Three charged spinless bosons on a sphere around a monopole

Three charged spinless bosons move on a continuous sphere of radius R = 3 bohr, pierced evenly by four flux quanta (all Landau levels, no Zeeman term). In units of R and ħ²/mR², and with kinetic momenta π, H = Σ½πᵢ² + ΣV over three pairs, with V = 3/r along the chord r. E is the lowest level with L = 6.

Bounds are rounded outwards (lower ones down, upper ones up). Gaps come from the printed numbers.

Shells l = 2, 3, 4, 5, … have energies 1, 4, 8, 13, … This symmetry first occurs in the configuration (2)³, and has 1, 1, 2, 2, 1, 4, 2, … multiplets at kinetic energies 3, 6, 9, 10, 12, 13, 15, … So r ≤ 2 gives E ≥ 3 + 3 × 1.5 = 7.5.

In Legendre polynomials 1/r = ΣPₖ and r = 4/3 − (4/5)P₁ − (4/21)P₂ − (4/45)P₃ − (4/77)P₄ − … By exchange symmetry and angular momentum J, that state and the first of some other symmetries have these numbers of pairs.
pair | J | ⟨1/r⟩ = ⟨P₀⟩ + ⟨P₁⟩ + … | ⟨r⟩ | L = 6 | L = 4 | L = 3 | L = 2
(2)², symmetric | 0 | 1 − 2/3 + 2/7 − 1/14 + 1/126 = 5/9 | 20/11 | 0 | 0 | 0 | 7/5
(2)², symmetric | 2 | 1 − 1/3 − 3/49 + 2/49 + 1/441 = 286/441 | 2600/1617 | 0 | 11/7 | 15/7 | 4/7
(2)², symmetric | 4 | 1 + 4/9 + 4/49 + 1/196 + 1/15876 ≈ 1.53124 | 0.961772 | 3 | 10/7 | 6/7 | 36/35
For L = 6, first order is 3 + 3 × (4.59372), so E ≤ 16.782. Bazley's V ≥ Π(ΠV⁻¹Π)⁻¹Π, with Π projecting on this configuration, puts 1/⟨r⟩ for ⟨1/r⟩, giving 3 + 3 × (3.11924) ≈ 12.358, but the untouched levels start at 6, so only that much is proved.

Projecting V + c on all products under a kinetic cut leaves the others above cut − 3c. For example 1/(V + 14.2) ≈ 0.0592 − 0.00777P₁ − 0.00591P₂ − 0.00469P₃ − … Against Rayleigh–Ritz there, relative to the Coulomb shift 9.37:
cut | multiplets | c | lower | upper | gap | time
9 | 2 | 0 | 9.000 | 13.304 | 46% | 7 ms
12 | 6 | 0 | 12.000 | 12.652 | 7.0% | 20 ms
16 | 13 | 1.2 | 12.254 | 12.446 | 2.0% | 30 ms
21 | 27 | 2.8 | 12.286 | 12.404 | 1.3% | 60 ms
28 | 59 | 5.2 | 12.306 | 12.386 | 0.85% | 0.14 s
39 | 124 | 8.8 | 12.319 | 12.376 | 0.61% | 0.37 s
55 | 260 | 14.2 | 12.330 | 12.368 | 0.41% | 7.4 s (with set-up for all rows)
At the last cut c = 0 would give 12.310. Altogether 12.330 ≤ E ≤ 12.368. In the trial state's main configurations, the projected (and trial) state has weight 0.518 (0.504) in (2)³, 0.405 (0.411) in (2)²(3), 0.031 (0.034) in (2)²(4), 0.027 (0.030) in (2)(3)² and 0.008 (0.009) in (3)³, and its pairs average P₁ ≈ −0.003 (−0.009), P₂ ≈ −0.133 (−0.136) and P₃ ≈ −0.020 (−0.021).

The same method encloses those other symmetries' lowest levels.
symmetry | first in | first order | lowest level | against E
L = 4 | (2)³ | 3 + 3 × (1.01911 + 2.18749) ≈ 12.620 | [10.813, 10.854] | 1.476 to 1.555 below
L = 3 | (2)³ | 3 + 3 × (1.38970 + 1.31249) ≈ 11.107 | [9.864, 9.881] | 2.449 to 2.504 below
L = 2 | (2)³ | 3 + 3 × (0.77778 + 0.37059 + 1.57499) ≈ 11.170 | [9.850, 9.874] | 2.456 to 2.518 below